Sums of squares for the Heisenberg chain in a field

Each site n ∈ ℤ has a spin ½, with Pauli matrices Xₙ, Yₙ, Zₙ, and

H = Σₙ [YₙYₙ₊₁ + ZₙZₙ₊₁ + XₙXₙ₊₁ − 0.5 Zₙ].

Bound the ground-state energy per site, e, by writing H as a constant plus squares.

Bounds are rounded outwards (lower ones down, upper ones up), but values after ≈ are rounded to the nearest. Gaps come from the printed numbers.

Term by term, e ≥ −3.5. Anticommuting terms do better: (Y₁Y₂ + X₂X₃ − 0.5Z₂)² = 2.25, which leaves Z₁Z₂, so e ≥ −1.5 − 1 = −2.5.

A square A†A has a nonnegative mean, and a Pauli string's lies in [−1, 1]. Write ≃ for equality once summed over translates.
A = 7 − Z₂ + 3X₁X₂ + 3Y₁Y₂ + 4Z₂Z₃ has A†A = 84 − 14Z₂ − 8Z₃ + 42X₁X₂ + 42Y₁Y₂ − 18Z₁Z₂ + 56Z₂Z₃ ≃ 84 − 22Z₁ + 42X₁X₂ + 42Y₁Y₂ + 38Z₁Z₂.
The summand of H is then ≃ (1/42) A†A − 2 + (1/42) Z₁ + (2/21) Z₁Z₂, so e ≥ −2 − 1/42 − 2/21 = −89/42 ≈ −2.1190.

A better choice:
B = 7Z₁ + 10Z₂ − 11Z₃ − 8Z₄ − Z₅ − 8iX₂Y₃ + 8iY₂X₃ has B†B = 463 + 140Z₁Z₂ + 336X₂X₃ + 336Y₂Y₃ − 348Z₂Z₃ + 176Z₃Z₄ + 16Z₄Z₅ − 154Z₁Z₃ − 160Z₂Z₄ + 22Z₃Z₅ − 112Z₁Z₄ − 20Z₂Z₅ − 14Z₁Z₅ ≃ 463 + 336X₁X₂ + 336Y₁Y₂ − 16Z₁Z₂ − 292Z₁Z₃ − 132Z₁Z₄ − 14Z₁Z₅.
C = 2 − Z₁ − 8Z₂ − 7Z₃ − 4Z₄ − 3Z₅ − 3iX₁Y₂ + 3iY₁X₂ has C†C = 161 − 4Z₁ − 32Z₂ − 28Z₃ − 16Z₄ − 12Z₅ + 42X₁X₂ + 42Y₁Y₂ − 2Z₁Z₂ + 112Z₂Z₃ + 56Z₃Z₄ + 24Z₄Z₅ + 14Z₁Z₃ + 64Z₂Z₄ + 42Z₃Z₅ + 8Z₁Z₄ + 48Z₂Z₅ + 6Z₁Z₅ ≃ 161 − 92Z₁ + 42X₁X₂ + 42Y₁Y₂ + 190Z₁Z₂ + 120Z₁Z₃ + 56Z₁Z₄ + 6Z₁Z₅.
The summand of H is then ≃ 0.00229 B†B + 0.00546 C†C − 1.93933 + 0.00232 Z₁ + 0.00124 X₁X₂ + 0.00124 Y₁Y₂ − 0.00076 Z₁Z₂ + 0.01348 Z₁Z₃ − 0.00348 Z₁Z₄ − 0.0007 Z₁Z₅, so e ≥ −1.96255, after subtracting the sizes of the leftover strings.

Matrix-product states of bond dimension χ give e ≤ −1.727 (χ = 2), −1.778 (χ = 4), −1.785 (χ = 8) and −1.786 (χ = 16 to 32). From its unrounded means, the best has ⟨B†B⟩ = 30 and ⟨C†C⟩ = 14.8. With their weights these contribute 0.069 + 0.081 = 0.150 to its excess of about 0.177 over −1.96255, and the leftover strings the rest. The best product state found has −1.031, which puts the correlation energy at about 0.755. Gaps to −1.786 below are fractions of that.

A semidefinite program finds the best squares built from all strings, of limited length, in a window of sites, with leftover terms of H bounded by their size:

most factors | most sites spanned | window | strings | e ≥ | gap | time
1 | 1 | 4 | 13 | −3.00001 | 161% | 0.01 s
1 | 1 | 12 | 37 | −3.00001 | 161% | 0.01 s
2 | 2 | 4 | 40 | −2.00001 | 28% | 0.01 s
2 | 2 | 10 | 112 | −1.834 | 6.4% | 0.09 s
2 | 3 | 6 | 100 | −1.878 | 12% | 0.07 s
3 | 3 | 4 | 112 | −2.00001 | 28% | 0.05 s
3 | 3 | 6 | 208 | −1.869 | 11% | 0.5 s
2 | 3 | 10 | 184 | −1.833 | 6.2% | 0.4 s
3 | 3 | 8 | 304 | −1.836 | 6.6% | 3 s
3 | 4 | 6 | 397 | −1.869 | 11% | 3 s

So −1.833 ≤ e ≤ −1.786. The lower bound comes from the row (2, 3, 10), by a separate certificate that is not printed. The row (2, 3, 10) falls from −1.833 to −1.841 when the squares may not use Yₙ anywhere, −1.841 without Xₙ, −1.836 without ZₙXₙ₊₁, −1.836 without XₙZₙ₊₁, −1.836 without ZₙYₙ₊₁, −1.836 without YₙZₙ₊₁, −1.835 without Zₙ and −1.834 without XₙYₙ₊₁. Other strings, which it uses no more than these, were not tested.

uncertified mean | best row's optimum | trial state
YₙYₙ₊₁ | −0.610 | −0.591
ZₙZₙ₊₁ | −0.586 | −0.576
XₙXₙ₊₁ | −0.610 | −0.591
Zₙ | 0.053 | 0.058
ZₙZₙ₊₂ | 0.251 | 0.225
ZₙZₙ₊₃ | −0.250 | −0.169
ZₙZₙ₊₄ | 0.210 | 0.105